Raising a lower bound a few Pauli strings at a time: 4 electrons in 6 orbitals of dimethylzinc with its C1–Zn and Zn–C3 bonds stretched to 3.25 Å

Dimethylzinc (C₂H₆Zn, SMILES C[Zn]C, with its heavy atoms numbered from the left), with its C1–Zn and Zn–C3 bonds stretched from 2.04 to 3.25 Å. Its heavy atoms lie along y. We keep 4 electrons in 6 localized RHF/def2-SVP orbitals, and freeze the other 44. Filled in the mean field: 1 = σ(Zn–C3), 2 = σ(C1–Zn). Empty: 3 = σ*(C1–Zn–C3), 4 = px(Zn), 5 = pz(Zn), 6 = py(Zn).

We keep only the states in which each of the orbital pairs (1, 3) and (2, 6) holds one up and one down electron. Orbitals 4 and 5 stay empty. Each electron is then a qubit, which is 0 in the first orbital of its pair and 1 in the second. Qubits 1 and 2 are the pairs' up electrons, and 3 and 4 their down electrons. Leaving out states can only raise the energy, so a lower bound for these qubits is not one for the whole active space. In Pauli strings, with rounded coefficients in millihartree and without its constant or any very small terms, H is defined as the average of this sum and its image under the exchange of qubits 1 ↔ 3 and 2 ↔ 4:
8 X1 − 116 Z1 + 33 X2 − 322 Z2 − 33 X1X2 − 22 X1Z2 + 11 Y1Y2 − 28 Z1X2 − 31 Z1Z2 + 92 X1X3 + 59 X1Z3 + 30 Z1Z3 − 22 X1X4 − 45 X1Z4 + 13 Z1X4 − 53 Z1Z4 + 49 X2X4 − 18 X2Z4 + 32 Z2Z4

E₀ is the lowest eigenvalue of this H. Its energy is linear in the moments, the expectation values of Pauli strings. As H is real, we can take the state to be real, so that strings with an odd number of Y's have moment zero. We also average the state over the exchange, so that a string and its image have the same moment. Minimizing ⟨H⟩ over all values of the moments that meet a chosen set of necessary conditions is a semidefinite program, and gives a lower bound (the moment or sum-of-squares hierarchy, or bootstrap).

The conditions that we impose are:
- Box bounds: every moment is within ±1.
- The square O†O has ⟨O†O⟩ ≥ 0 for every real combination O of the operators in a chosen basis, so that their moment matrix ⟨A†B⟩ is positive semidefinite. The basis can hold 1 and any string, times i if it has an odd number of Y's. Products follow from X² = Y² = Z² = 1, XY = iZ, YZ = iX and ZX = iY. A moment enters the program when it first appears in H or in a condition, so a larger basis can bring new unknowns. So we test a candidate on the known part of its matrix, leaving out the operators whose products with it are new moments.

This H is small enough to diagonalize, so we do that first. To make a trial state, we take the main kets of the exact lowest state, and optimize and round their amplitudes. This trial state, which we don't normalize, gives an upper bound. Its kets give the qubits in order, with Z = 1 on 0 and Z = −1 on 1.
ψ = 500|0000⟩ − 116|1010⟩ − 30|1000⟩ − 30|0010⟩ − 30|0101⟩ + 23|1100⟩ + 23|0011⟩ + 10|1111⟩ + 4|1101⟩ + 4|0111⟩
Its energy is U ≈ −486.392, and its correlation energy, counted from its first ket, is 26. By the gap we mean U minus the lower bound, and by a gain or loss a rise or fall of the lower bound. We also use E₀ to judge our progress and decide when to stop.

We start with these operators in the basis:
Basis: 1
The bound is then −1017.

At each step we look for single operators or small groups that would rule out the current minimizer, and shortlist them, mainly by cheap estimates that use ψ. We try each candidate by solving again, and keep the one that raises the bound most per operator. Those that we show or work through are picked afterwards: the winner, and a sample that favours large gains and violations. Choices are made before rounding, and ties or very near ties are broken arbitrarily. Gains, losses and computed bounds follow from the rounded gaps, so a very small gain or loss shows as zero. Moments, matrix entries, weights and other diagnostics are each rounded from unrounded values, so they can disagree in the last digits, or show as zero when small. Numbers are computed in floating point unless they are called proved. Proved bounds are rounded outwards, and the windows between them come from the printed numbers, as do percentages. By the minimizer we mean the optimal moments, taken near their analytic centre if they aren't unique.

The dual solution is a certificate: it writes ⟨H⟩ as the bound plus nonnegative terms, such as weighted squares. A term's slack is its value in ψ, so the slacks add up to the gap and show where the bound, or ψ, falls short. In a tight certificate, an operator's square can therefore have a large weight only if the operator nearly annihilates ψ. A certificate's split into squares isn't unique, so squares that we quote in different places can come from different splits.

Step 1. The gap is 531. We try 23 candidates, and show 8.
Terms with most slack, taking at most one from each block: 32(1 + ⟨Z2Z4⟩) has 64; 30(1 + ⟨Z1Z3⟩) has 59; 92(1 + ⟨X1X3⟩) has 53.
(a) The minimizer has ⟨Z1Z3⟩ = −1 (0.98 in ψ), ⟨Z1⟩ = 1 and ⟨X1X3⟩ = −1. For O = Z1 + Z3 − 0.5 X1X3 − 1.2,
⟨O†O⟩ = 3.69 + 2⟨Z1Z3⟩ − 4.8⟨Z1⟩ + 1.2⟨X1X3⟩ = 3.69 − 2.00 − 4.80 − 1.20 = −4.31, against 0.87 in ψ.
Adding Z1, Z3 and X1X3 would constrain ⟨Z1Z3⟩, ⟨X1X3⟩ and ⟨Z1⟩, whose box-bound terms have slack 59 + 53 + 13 = 125. They gain 115, though none of them helps alone.
(b) The minimizer has ⟨Z1Z2⟩ = 1 and ⟨Z1Z4⟩ = 1. For O = X1Z2 − X1Z3 − iY1Z2Z3,
⟨O†O⟩ = 3 − 2⟨Z1Z4⟩ + 2⟨Z1Z3⟩ − 2⟨Z1Z2⟩ = 3.00 − 2.00 − 2.00 − 2.00 = −3.00, against 1.4 in ψ.
Adding X1Z2, X1Z3 and iY1Z2Z3 would constrain ⟨Z1Z3⟩, ⟨X1Z3⟩, ⟨X1Z2⟩, ⟨Z1Z4⟩ and ⟨Z1Z2⟩, whose box-bound terms have slack 59 + 51 + 24 + 6 + 4 = 144. They gain 93, though none of them helps alone.
Gains from other candidates: X1, Z2 and X3 → 70; X1, X3 and Z4 → 70; Z1, Z3 and Z1Z3 → 60; X2, iY2 and X2Z4 → 114; iY3, X1Z3 and X1X4 → 82; X1Z3, X1X4 and Z3Z4 → 104.
We keep Z1, Z3 and X1X3. To see why Z1 and the constant go together, note that Z1|0000⟩ = |0000⟩. So this ket of ψ is annihilated by Z1 − 1. Its square averages to 0.22 in ψ, against 1.0 for Z1 alone. The new certificate has Z1 in the square of X1X3 − 0.63 Z1 − 0.63 Z3 + 1.22, with weight 38.

In tables, O combines the new operators, and perhaps some already in the basis, so that its square has a negative average at the minimizer.

Step 2. The gap is 416. We try 50 candidates, and show 10.
The off-diagonal moments that lower the minimizer's energy most, relative to ψ, are ⟨X1Z3⟩ = −1 (−0.14 in ψ; coefficient 59 in ⟨H⟩, counting every term with this moment), ⟨X1Z4⟩ = 1 (−0.09 in ψ; coefficient −45 in ⟨H⟩), ⟨X2X4⟩ = −1 (−0.12 in ψ; coefficient 49 in ⟨H⟩) and ⟨X1X3⟩ = −0.82 (−0.43 in ψ; coefficient 92 in ⟨H⟩).
The minimizer has ⟨Y1Y2⟩ = −1 (−0.09 in ψ; coefficient 11 in ⟨H⟩), ⟨Z1Z3⟩ = −0.39 (0.98 in ψ) and ⟨Z1⟩ = 0.32. For O = Z1 − 0.9 iX1Y2 + 0.4 Z3 − 0.4,
⟨O†O⟩ = 2.13 + 1.8⟨Y1Y2⟩ + 0.8⟨Z1Z3⟩ − 1.12⟨Z1⟩ = 2.13 − 1.80 − 0.31 − 0.36 = −0.34, against 1.8 in ψ.
Adding iX1Y2 would constrain ⟨Y1Y2⟩, whose box-bound term has slack 10. It gains 9.
Other candidates:
add | O | ⟨O†O⟩ | in ψ | gain
X1 | X1 + 0.9 X1X3 + 0.9 | −2.3 | 1.6 | 8
X1, Z2, Z4 | X1 − Z2 − Z4 + 1 | −8.0 | 2.2 | 189
iY1, X1Z4 | iY1 − X1X3 + X1Z4 | −3.0 | 1.1 | 102
Z2, X3, Z4 | Z2 − X3 + Z4 − 1 | −8.0 | 2.2 | 189
X3 | X3 + 0.9 X1X3 + 0.9 | −2.3 | 1.6 | 8
X1X2 | X1X2 − 0.9 X1X3 − 0.9 | −2.3 | 1.8 | 37
Z1Z4 | Z1Z4 − 0.8 X1X3 − 1.3 | −1.0 | 0.15 | 14
Z2X3 | Z2X3 − 0.9 X1X3 − 0.9 | −2.3 | 2.2 | 40
Z1Z3Z4 | Z1Z3Z4 − 0.8 Z1 − 0.8 Z3 | −1.4 | 0.71 | 5
We keep X1, Z2 and Z4.

Step 3. The gap is 226.9. We try 50 candidates, and show 8.
Terms with most slack: 49(1 + ⟨X2X4⟩) has 43; 33(1 + ⟨X2⟩) has 33.
(a) The minimizer has ⟨X2Z4⟩ = 1 (−0.01 in ψ; coefficient −18 in ⟨H⟩), ⟨X2⟩ = −1 (0.00 in ψ; coefficient 33 in ⟨H⟩) and ⟨Z2⟩ = 0.99. For O = Z2 − X4 − 1,
⟨O†O⟩ = 3 − 2⟨X2Z4⟩ − 2⟨Z2⟩ + 2⟨X2⟩ = 3.00 − 2.00 − 1.98 − 2.00 = −2.98, against 1.0 in ψ.
Adding X4 would bring in the new moment ⟨X1X2X3⟩, and constrain ⟨X2⟩, ⟨Z1X2⟩, ⟨X1X4⟩, ⟨X2Z4⟩ and ⟨Z1X4⟩, whose box-bound terms have slack 33 + 28 + 23 + 18 + 13 = 115. It gains 98.9.
(b) For O = X2 − Z4 + 1,
⟨O†O⟩ = 3 − 2⟨X2Z4⟩ + 2⟨X2⟩ − 2⟨Z2⟩ = 3.00 − 2.00 − 2.00 − 1.98 = −2.98, against 1.0 in ψ.
Adding X2 would bring in the new moment ⟨X1X2X3⟩, and constrain ⟨X2⟩, ⟨X1X2⟩, ⟨Z1X2⟩, ⟨X2Z4⟩ and ⟨Z1X4⟩, whose box-bound terms have slack 33 + 30 + 28 + 18 + 13 = 122. It gains 75.4.
Gains from other candidates: X2, X2X4 and X2Z4 → 121.7; iX3Y4 → 41.5; X1X2X3 → 35.1; Z1X2Z4 → 28.4; X1X3X4 → 45.0; Z1Z3X4 → 23.2.
We keep X4. The new certificate has X4 in the square of Z3 − 0.87 X4 + 0.79 X1 − 1.18 + …, with weight 16, and its cross terms with X4 supply all of the coefficient 33 of ⟨X2⟩ in ⟨H⟩.

Step 4. The gap is 128.0. We try 51 candidates, and show 8.
(a) The minimizer has ⟨Y1Y2⟩ = −1 (−0.09 in ψ; coefficient 11 in ⟨H⟩), ⟨X1X2⟩ = 1 (0.09 in ψ; coefficient −33 in ⟨H⟩), ⟨Z1Z2⟩ = 0.63, ⟨Z1Z4⟩ = 0.76 and ⟨Z2Z4⟩ = 0.97. For O = iY1X2 − 0.9 Z2 + 0.9 Z4 − 0.7 Z1,
⟨O†O⟩ = 3.11 + 1.8⟨Y1Y2⟩ − 1.4⟨X1X2⟩ − 1.62⟨Z2Z4⟩ + 1.26⟨Z1Z2⟩ − 1.26⟨Z1Z4⟩ = 3.11 − 1.80 − 1.40 − 1.57 + 0.79 − 0.96 = −1.83, against 1.2 in ψ.
Adding iY1X2 would bring in the new moment ⟨Z1X2X3⟩, and constrain ⟨X1X2⟩ and ⟨Y1Y2⟩, whose box-bound terms have slack 30 + 10 = 40. It gains 23.9.
(b) The minimizer has ⟨X2X4⟩ = −1 (−0.12 in ψ; coefficient 49 in ⟨H⟩) and ⟨Z2⟩ = 0.97. For O = Z4 + 0.7 iX2Y4 − 0.7,
⟨O†O⟩ = 1.98 + 1.4⟨X2X4⟩ − 1.4⟨Z2⟩ = 1.98 − 1.40 − 1.36 = −0.78, against 0.42 in ψ.
Adding iX2Y4 would bring in the new moment ⟨Y2Y4⟩, and constrain ⟨X2X4⟩, whose box-bound term has slack 43. It gains 43.7.
Gains from other candidates: iX1Y2 → 41.1; X1Z3 → 6.5; X2X3 → 10.3; X2X4 → 43.1; iY3X4 → 33.6; Y1Y2Z4 → 10.3.
We keep iX2Y4.

Step 5. The gap is 84.3. We try 51 candidates, and show 8.
(a) The minimizer has ⟨X1X2⟩ = 1 (0.09 in ψ; coefficient −33 in ⟨H⟩), ⟨Y1Y2⟩ = −1 (−0.09 in ψ; coefficient 11 in ⟨H⟩), ⟨Z1Z2⟩ = 0.63, ⟨Z1Z4⟩ = 0.74 and ⟨Z2Z4⟩ = 0.93. For O = iX3Y4 − 0.9 Z4 + 0.8 Z2 − 0.7 Z3,
⟨O†O⟩ = 2.94 − 1.8⟨X1X2⟩ + 1.4⟨Y1Y2⟩ − 1.44⟨Z2Z4⟩ + 1.26⟨Z1Z2⟩ − 1.12⟨Z1Z4⟩ = 2.94 − 1.80 − 1.40 − 1.34 + 0.79 − 0.83 = −1.64, against 1.4 in ψ.
Adding iX3Y4 would constrain ⟨X1X2⟩ and ⟨Y1Y2⟩, whose box-bound terms have slack 30 + 10 = 40. It gains 42.4.
(b) The minimizer has ⟨Z2⟩ = 0.96. For O = Z2 − 0.7 iX1Y2 − 0.7,
⟨O†O⟩ = 1.98 − 1.4⟨X1X2⟩ − 1.4⟨Z2⟩ = 1.98 − 1.40 − 1.34 = −0.76, against 0.47 in ψ.
Adding iX1Y2 would constrain ⟨X1X2⟩ and ⟨Y1Y2⟩, whose box-bound terms have slack 30 + 10 = 40. It gains 38.1.
Gains from other candidates: iY4 and X3Z4 → 40.1; iY1Z3 → 7.5; iX1Y4 → 6.0; iY3X4 → 33.1; X1Z2Z3 → 9.3; Z2Y3Y4 → 7.6.
We keep iX3Y4.

If a square averages to −v at the minimizer, forcing it up to zero should raise the bound by about kv²/2, where k is its stiffness. A new operator often gains more than that, since it allows other squares too. One extra solve gives the stiffness of every square: 1/k = gᵀ(∇²Φ)⁻¹g, where g is the gradient of that average with respect to the independent moments, and Φ = −μ Σ log det is the interior-point solver's barrier, summed over the blocks and scalar inequalities, at the central path's point with μ = gap/200. These estimates can be a poor guide, so we leave them out at steps where box bounds account for much of the gap, and out of a step's table, or its set of worked examples, if that has an estimate far above the gap.

Step 6. The gap is 41.9. We try 50 candidates, and show 12.
Terms with most slack: the square of Z3 + 0.56 X1 − 0.45 Z4 − 0.28 X4 + … with weight 55 has 29.
(a) The minimizer has ⟨Z1X2⟩ = 0.43 (0.01 in ψ; coefficient −28 in ⟨H⟩) and ⟨Z2⟩ = 0.949. For O = X4 + 0.9 iY4 − 0.4 Z3,
⟨O†O⟩ = 1.97 − 1.8⟨Z2⟩ − 0.8⟨Z1X2⟩ = 1.970 − 1.708 − 0.344 = −0.082, against 0.19 in ψ.
Adding iY4 would give the enlarged matrix the lowest eigenvalue −0.27, whose eigenvector's square has stiffness 660, which suggests a gain of 24. It gains 11.3.
(b) The minimizer has ⟨X1Z3⟩ = −0.79 (−0.14 in ψ; coefficient 59 in ⟨H⟩), ⟨X1X3⟩ = −0.60 (−0.43 in ψ; coefficient 92 in ⟨H⟩), ⟨X1⟩ = −0.25 and ⟨Z1⟩ = 0.64. For O = X1X3 − 0.8 iY1 − 0.7 Z1 + 0.9,
⟨O†O⟩ = 2.94 + 1.6⟨X1Z3⟩ + 1.8⟨X1X3⟩ + 1.12⟨X1⟩ − 1.26⟨Z1⟩ = 2.94 − 1.26 − 1.08 − 0.28 − 0.81 = −0.49, against 0.73 in ψ.
Adding iY1 would bring in the new moments ⟨X1Y2Y3⟩ and ⟨Y1X2Y4⟩, and give eigenvalue −0.34 and stiffness 200, so we expect 12. It gains 15.9.
Gains from other candidates: iY1Z2 → 3.8; iY1X3, iY1Z4 and X1X3Z4 → 19.3; iY1Z4 → 5.7; Y2Y4 → 2.0; Z3X4 → 3.0; iX1Z2Y3 → 7.7; X1Z2Z3 → 9.6; Z1Z2X4 → 5.2; X1Z3Z4 → 12.6; X2Z3X4 → 1.4.
We keep iY1. Note that iY1|0000⟩ = −X1|0000⟩. So this ket of ψ is annihilated by iY1 + X1. Its square averages to 0.22 in ψ, against 1.0 for iY1 alone. The new certificate has iY1 in the square of Z3 − 0.81 Z4 + 0.65 X1 − 0.65 X1X3 + 0.49 iY1 + …, with weight 31, and its cross terms with iY1 supply 20 of the coefficient 59 of ⟨X1Z3⟩ in ⟨H⟩.

Step 7. The gap is 26.03. We try 50 candidates, and show 7.
Terms with most slack: the square of Z3 − 0.99 X4 + 0.64 X1 − 0.65 + … with weight 14 has 17.
Off the diagonal, the energy is lowered most by ⟨Z1X2⟩ = 0.52 (0.01 in ψ; coefficient −28 in ⟨H⟩), ⟨X1X3⟩ = −0.57 (−0.43 in ψ; coefficient 92 in ⟨H⟩), ⟨X1Z4⟩ = 0.11 (−0.09 in ψ; coefficient −45 in ⟨H⟩) and ⟨X1X4⟩ = 0.34 (−0.03 in ψ; coefficient −22 in ⟨H⟩).
add | lowest eigenvector of the enlarged matrix | eigenvalue −v | eigenvector's square in ψ | k | kv²/2 | gain
X2, iY2 | 0.6 X2 + 0.5 iY2 + 0.4 Z3 − 0.3 Z1 + … | −0.33 | 0.086 | 210 | 11 | 13.67
iY4 | 0.7 X4 + 0.5 iY4 − 0.3 Z3 + 0.3 Z1 + … | −0.34 | 0.11 | 1200 | 69 | 17.09
X1Z2 | 0.5 X1Z2 − 0.4 X1 + 0.4 Z2 − 0.6 + … | −0.079 | 0.029 | 260 | 0.81 | 0.69
iZ2Y4 | 0.7 X4 + 0.5 iZ2Y4 + 0.3 Z1 − 0.3 Z3 + … | −0.34 | 0.086 | 560 | 32 | 12.09
X1Z2Z3 | 0.6 Z2 − 0.4 Z3 − 0.4 X1 + 0.4 X1Z2Z3 + … | −0.054 | 0.034 | 570 | 0.83 | 0.65
X1Z3Z4 | 0.6 Z3 + 0.4 X1 − 0.4 X4 − 0.3 X1Z3Z4 + … | −0.10 | 0.27 | 370 | 1.9 | 1.91
Y1Z2X3Y4 | 0.8 Z2 + 0.4 Y1Z2X3Y4 − 0.3 Z4 − 0.2 Z3 + … | −0.19 | 0.17 | 17 | 0.31 | 0.60
We keep iY4. Note that iY4|0000⟩ = −X4|0000⟩. So this ket of ψ is annihilated by iY4 + X4. Its square averages to 0.023 in ψ, against 1.0 for iY4 alone. The new certificate has iY4 in the square of X4 + 0.97 iY4 + 0.65 Z4 − 0.39 Z3 + …, with weight 31.

Step 8. The gap is 8.94. We try 50 candidates, and show 11.
Terms with most slack: the square of Z4 + 0.28 iY4 + 0.28 X4 − 1.17 + … with weight 109 has 5.3.
The minimizer has ⟨X1X3⟩ = −0.50 (−0.43 in ψ; coefficient 92 in ⟨H⟩), ⟨X1Z2X3⟩ = −0.38 (−0.43 in ψ; coefficient 0 in ⟨H⟩) and ⟨Z2⟩ = 0.96. For O = Z4 − X1X3 + X1X3Z4 − 1,
⟨O†O⟩ = 4 − 4⟨X1Z2X3⟩ + 4⟨X1X3⟩ − 4⟨Z2⟩ = 4.00 + 1.52 − 2.00 − 3.84 = −0.32, against 0.030 in ψ.
Adding X1X3Z4 would bring in the new moments ⟨X1Z2Z3⟩, ⟨X1X2X3X4⟩ and ⟨X1Z2X3Z4⟩, and give eigenvalue −0.10 and stiffness 420, so we expect 2.1. It gains 2.47.
Gains from other candidates: X2 and iY2 → 1.48; iY1Z3 → 0.55; X1Z4 → 0.33; iY2X4 → 0.50; Y2Y4 → 1.45; iZ2Y4 → 0.26; Z2Z4 → 0.23; X3X4 → 0.11; X3Z4 → 0.63; Y1Z2Y4 → 0.14.
We keep X1X3Z4. Note that X1X3Z4|0000⟩ = X1X3|0000⟩. So this ket of ψ is annihilated by X1X3Z4 − X1X3. Its square averages to 0.023 in ψ, against 1.0 for X1X3Z4 alone. The new certificate has X1X3Z4 in the square of X1X3 + 0.92 iY4 − 0.8 X1X3Z4 − 0.7 Z4 + 1.34 + …, with weight 13, and its cross terms with X1X3Z4 supply 15 of the coefficient 92 of ⟨X1X3⟩ in ⟨H⟩.

Step 9. The gap is 6.47. We try 50 candidates, and show 11.
Terms with most slack: the square of Z4 + 0.37 iY4 + 0.35 X4 − 1.27 + … with weight 68 has 3.2.
The minimizer has ⟨Y2Y4⟩ = −0.07 (0.12 in ψ; coefficient 0 in ⟨H⟩), ⟨X2X4⟩ = −0.22 (−0.12 in ψ; coefficient 49 in ⟨H⟩) and ⟨Z2⟩ = 0.96. For O = Z4 + iX2Y4 − 0.9 Y2Y4 − 0.9,
⟨O†O⟩ = 3.62 + 2⟨X2X4⟩ − 3.6⟨Z2⟩ + 1.62⟨Y2Y4⟩ = 3.62 − 0.44 − 3.46 − 0.11 = −0.39, against 0.015 in ψ.
Adding Y2Y4 would bring in the new moments ⟨X1Y2Y4⟩, ⟨Z1Y2Y4⟩ and ⟨X1Y2X3Y4⟩, and give eigenvalue −0.15 and stiffness 90, so we expect 1.0. It gains 2.31.
Gains from other candidates: iX1Y4 → 1.73; X2X4 → 1.97; X2Z4 → 0.25; iY2X4 → 0.63; X1X2X3 → 0.61; Y1X2Y4 → 0.34; iX1X3Y4 → 0.29; iX1Y3Z4 → 0.14; Z1X3Z4 → 0.19; X1X2X3Z4 → 0.16.
We keep Y2Y4. Note that Y2Y4|0000⟩ = iX2Y4|0000⟩. So this ket of ψ is annihilated by Y2Y4 − iX2Y4. Its square averages to 0.023 in ψ, against 1.0 for Y2Y4 alone. The new certificate has Y2Y4 in the square of iX2Y4 − 0.95 Y2Y4 + 0.46 iY4 + 0.44 X4 + …, with weight 26.

Step 10. The gap is 4.16. We try 51 candidates, and show 8.
Terms with most slack: the square of Z4 + 0.45 iX2Y4 − 0.29 Y2Y4 − 0.97 + … with weight 91 has 1.9.
add | eigenvector | −v | in ψ | k | kv²/2 | gain
X3 | 0.5 X1 + 0.4 iY1 − 0.4 X4 + 0.3 X3 + … | −0.060 | 0.025 | 680 | 1.2 | 1.73
X1Z2 | 0.5 X1Z2 − 0.4 X1 + 0.4 Z2 − 0.6 + … | −0.019 | 0.0085 | 400 | 0.07 | 0.27
X1X4 | 0.5 X1X3 − 0.4 Z4 − 0.2 X1X4 + 0.6 + … | −0.026 | 0.024 | 1500 | 0.51 | 1.05
iX1Y4 | 0.5 Z4 + 0.4 iX2Y4 + 0.4 X1X3Z4 − 0.2 iX1Y4 + … | −0.050 | 0.040 | 530 | 0.66 | 2.14
X1Z4 | 0.5 X1Z4 − 0.5 X1 + 0.4 Z4 − 0.4 + … | −0.063 | 0.023 | 320 | 0.64 | 0.87
X2X4 | 0.7 iX2Y4 + 0.4 X2X4 + 0.3 iY4 + 0.3 X4 + … | −0.0027 | 0.012 | 17000 | 0.06 | 0.14
iY2Z4 | 0.7 X4 + 0.7 iY4 + 0.3 Z1 − 0.1 iY2Z4 + … | −0.010 | 0.015 | 16000 | 0.80 | 0.61
X3Z4 | 0.5 X1 − 0.4 X4 − 0.4 iY4 + 0.3 X3Z4 + … | −0.045 | 0.017 | 1300 | 1.3 | 1.37
We keep iX1Y4.

Step 11. The gap is 2.021. We try 50 candidates, and show 7.
Terms with most slack: the square of Z4 − 0.66 iY4 − 0.65 X4 − 1.29 + … with weight 57 has 1.1.
add | eigenvector | −v | in ψ | k | kv²/2 | gain
iY2 | 0.6 iY4 + 0.6 X4 − 0.3 Z3 − 0.1 iY2 + … | −0.015 | 0.020 | 2100 | 0.24 | 0.642
X3 | 0.5 X1 + 0.5 iY1 − 0.3 Z4 + 0.3 X3 + … | −0.040 | 0.014 | 650 | 0.52 | 0.782
iY1X2 | 0.8 Z2 − 0.3 Z4 − 0.2 iY1X2 − 0.4 + … | −0.020 | 0.010 | 640 | 0.13 | 0.228
Z1X3 | 0.5 iY1 − 0.5 Z4 + 0.5 X1 + 0.2 Z1X3 + … | −0.017 | 0.011 | 1200 | 0.17 | 0.332
X3Z4 | 0.5 X1 + 0.5 iY1 + 0.3 Z3 + 0.2 X3Z4 + … | −0.029 | 0.011 | 1200 | 0.50 | 0.678
iY3X4 | 0.6 Z4 + 0.5 iX3Y4 − 0.4 iY3X4 − 0.4 Z3 + … | −0.086 | 0.0084 | 43 | 0.16 | 0.264
iX1Y2X3 | 0.6 Z3 − 0.4 Z4 − 0.2 iX1Y2X3 − 0.4 + … | −0.026 | 0.029 | 260 | 0.088 | 0.354
We keep X3.

Step 12. The gap is 1.239. We try 50 candidates, and show 8.
Terms with most slack: the square of iY4 + 0.98 X4 − 0.9 Z3 + 1.88 + … with weight 23 has 0.82.
add | eigenvector | −v | in ψ | k | kv²/2 | gain
X2 | 0.6 X4 + 0.6 iY4 − 0.3 X1 + 0.1 X2 + … | −0.013 | 0.0069 | 6000 | 0.51 | 0.737
iY2 | 0.5 X4 + 0.5 iY4 − 0.4 X1 − 0.1 iY2 + … | −0.018 | 0.0054 | 2700 | 0.44 | 0.913
Y1Y4 | 0.5 Y2Y4 − 0.5 iX2Y4 + 0.4 Y1Y4 − 0.4 iX1Y4 + … | −0.037 | 0.0049 | 140 | 0.10 | 0.164
iY3X4 | 0.6 Z4 + 0.5 iX3Y4 − 0.4 iY3X4 − 0.4 Z3 + … | −0.051 | 0.0041 | 54 | 0.070 | 0.103
iX1Y2X3 | 0.4 Z3 + 0.4 Z2 − 0.1 iX1Y2X3 − 0.5 + … | −0.0085 | 0.012 | 2200 | 0.079 | 0.199
Y1Z2Y4 | 0.6 iX2Y4 − 0.5 Y2Y4 − 0.4 Y1Z2Y4 + 0.4 iX1Y4 + … | −0.031 | 0.0049 | 160 | 0.077 | 0.101
iX1Z3Y4 | 0.6 X1X3 − 0.5 X1X3Z4 + 0.4 iX1Z3Y4 − 0.4 iX1Y4 + … | −0.029 | 0.011 | 160 | 0.067 | 0.070
iX1Z2X3Y4 | 0.7 Y2Y4 − 0.6 iX2Y4 + 0.2 X1X3 + 0.1 iX1Z2X3Y4 + … | −0.0077 | 0.0087 | 3800 | 0.11 | 0.249
We keep iY2.

Step 13. The gap is 0.326. We try 50 candidates, and show 10.
add | eigenvector | −v | in ψ | k | kv²/2 | gain
X2 | 0.5 X2 + 0.5 iY2 + 0.3 iY1 + 0.3 X1 + … | −0.0030 | 0.0015 | 530 | 0.002 | 0.066
iY3 | 0.5 iY4 + 0.4 iY3 + 0.4 X4 + 0.4 X3 + … | −0.0026 | 0.00071 | 540 | 0.002 | 0.026
iY1X3 | 0.5 iY1X3 − 0.5 X4 − 0.5 iY4 + 0.3 X1X3 + … | −0.016 | 0.0040 | 120 | 0.015 | 0.038
iY2X4 | 0.4 Z2 − 0.4 Y2Y4 + 0.4 Z4 + 0.3 iY2X4 + … | −0.0012 | 0.00032 | 140000 | 0.10 | 0.077
X3X4 | 0.5 X1 − 0.5 X3X4 − 0.5 iX3Y4 + 0.4 iY1 + … | −0.015 | 0.0032 | 260 | 0.029 | 0.052
iZ3Y4 | 0.6 iX2Y4 − 0.5 Y2Y4 − 0.1 iZ3Y4 − 0.5 + … | −0.0023 | 0.0022 | 11000 | 0.029 | 0.085
iX1X3Y4 | 0.6 Z4 + 0.5 iX2Y4 − 0.05 iX1X3Y4 − 0.4 + … | −0.0021 | 0.0017 | 18000 | 0.040 | 0.105
Y1Z3Y4 | 0.6 iY4 + 0.6 X4 − 0.2 X1 − 0.2 Y1Z3Y4 + … | −0.0013 | 0.0010 | 34000 | 0.029 | 0.064
X1Y2Y3X4 | 0.5 X1X3Z4 + 0.4 Y2Y4 − 0.4 iX2Y4 + 0.06 X1Y2Y3X4 + … | −0.0019 | 0.0010 | 12000 | 0.022 | 0.011
iX1Z2X3Y4 | 0.7 iX2Y4 − 0.7 Y2Y4 − 0.2 X1X3Z4 − 0.03 iX1Z2X3Y4 + … | −0.00060 | 0.0012 | 110000 | 0.020 | 0.024
We keep iX1X3Y4.

Step 14. The gap is 0.221. We try 50 candidates, and show 9.
add | eigenvector | −v | in ψ | k | kv²/2 | gain
iY3 | 0.5 iY4 + 0.4 iY3 + 0.4 X4 + 0.4 X3 + … | −0.0045 | 0.00022 | 510 | 0.005 | 0.070
X1Z2, iY1Z2 | 0.4 X1Z2 − 0.4 Z2 − 0.4 X1 + 0.4 + … | −0.0051 | 0.0019 | 2800 | 0.036 | 0.054
X1X4 | 0.6 X4 + 0.6 iY4 + 0.4 X1X4 + 0.4 iX1Y4 + … | −0.0038 | 0.0016 | 2800 | 0.020 | 0.041
iY2X4 | 0.5 Y2Y4 − 0.4 Z2 − 0.3 Z4 − 0.3 iY2X4 + … | −0.0011 | 0.00035 | 160000 | 0.10 | 0.065
iY2Z4 | 0.4 Z4 − 0.3 X4 + 0.2 iY2Z4 − 0.7 + … | −0.00056 | 0.00034 | 260000 | 0.041 | 0.079
iZ3Y4 | 0.5 iZ3Y4 − 0.5 X1X3 − 0.4 iY4 + 0.3 X1X3Z4 + … | −0.0022 | 0.0019 | 230 | 0.001 | 0.018
X1Y2Y4 | 0.4 Z4 + 0.3 Y2Y4 − 0.019 X1Y2Y4 − 0.6 + … | −0.00032 | 0.00064 | 300000 | 0.015 | 0.016
iX1Y3X4 | 0.5 Z3 − 0.5 Z4 + 0.4 iX1X3Y4 − 0.4 iX1Y3X4 + … | −0.0066 | 0.0022 | 91 | 0.002 | 0.002
Z2X3Z4 | 0.6 Z2 + 0.5 Z2X3Z4 − 0.4 Z4 − 0.4 X3 + … | −0.0078 | 0.0042 | 540 | 0.016 | 0.025
We keep iY2Z4.

Steps 15 and 16, showing only what we keep:
step | gap | add | O | ⟨O†O⟩ | in ψ | gain
15 | 0.142 | iY3 | (no short one found with round coefficients and a sizeable violation) | – | – | 0.047
16 | 0.095 | iY2X3 | (no short one found with round coefficients and a sizeable violation) | – | – | 0.044

With 20 operators added, the bound is −486.443 and the gap is 0.051. We stop here, because little is left to gain in this way.

Putting every allowed operator into the basis would leave a gap of 0.019.

To see which of the first 15 choices still matter, we take each out of the final basis in turn:
operators | gain when added | loss if removed now
Z1, Z3, X1X3 | 115 | 175.1
X1, Z2, Z4 | 189 | 142.8
X4 | 98.9 | 41.1
iX2Y4 | 43.7 | 46.0
iX3Y4 | 42.4 | 1.035
iY1 | 15.9 | 0.038
iY4 | 17.09 | 10.07
X1X3Z4 | 2.47 | 1.700
Y2Y4 | 2.31 | 2.595
iX1Y4 | 2.14 | 0.619
X3 | 0.782 | 0.593
iY2 | 0.913 | 0.062
iX1X3Y4 | 0.105 | 0.173
iY2Z4 | 0.079 | 0.045
iY3 | 0.047 | 0.047

A cheaper search takes the candidate with the highest score per operator at each step, without trying the others. Let −v be the lowest eigenvalue that the candidate's block would have at the minimizer, and s the average in ψ of that eigenvector's square. From the same start, each score picks up to 13 operators, and stops sooner if it finds no candidate that fits. These are its picks, and the gap after each:
By the violation v: X1, Z2 and X3 → 461; X4 → 371; Z3 → 284.1; Z1 → 217.0; Z4 → 148.9; iY1X2 → 126.1; iX2Y4 → 83.0; iY1X3 → 40.0; Z3X4 → 33.0; iX1Y3 → 25.15; iX2Z3Y4 → 23.89.
By the relative violation v/(v + s): Z1 and iY1X3 → 471; Z2 → 465; Y1Z2Y3 → 459; Z3 → 399; Z4 → 335; X3 → 214.5; iZ1Y3 → 210.7; Z1Z2X3 → 202.4; Z1Z3 → 202.1; X2 → 96.2; X2Z4 → 94.9; Z1X2Z3 → 93.2.
By their product v²/(v + s): Z1, Z3 and Z1Z3 → 471; Z1X4 and Z3X4 → 415; Z1Z2 → 380; Z1Z4 → 316; Z1X3 → 171.9; iY1 → 128.4; X3Z4 → 71.7; Z1X2X4 → 27.17; X2Z3X4 → 26.45; Z1Z2X3Z4 → 22.87.
The search above left 4.16 after 13 operators.

The sum-of-squares certificate for the conditions that we chose, rounded to rational numbers and verified in exact arithmetic, proves E₀ ≥ −486.443. These are some of its main squares:
weight | operator | slack
72 | Z4 + 0.34 iX2Y4 − 0.28 X4 − 1.25 + … | 0.030
31 | Z2 − 0.87 Z1 + 0.77 X1X3 − 0.64 Z3 + … | 0.004
27 | iX2Y4 − Y2Y4 + 0.36 iY4 + 0.35 X4 + … | 0.007
22 | X4 + 0.98 iY4 − 0.5 Z3 + 0.43 + … | 0.005
6.1 | Z3 − 0.81 X1X3 − 0.65 X3 − 1.28 + … | 0.006

With the trial state, we have proved −486.443 ≤ E₀ ≤ −486.391, a window of 0.052, or 0.20% of ψ's correlation energy. Our earlier diagonalization gave E₀ ≈ −486.411, so the lower bound is off by 0.032 and the upper by 0.020.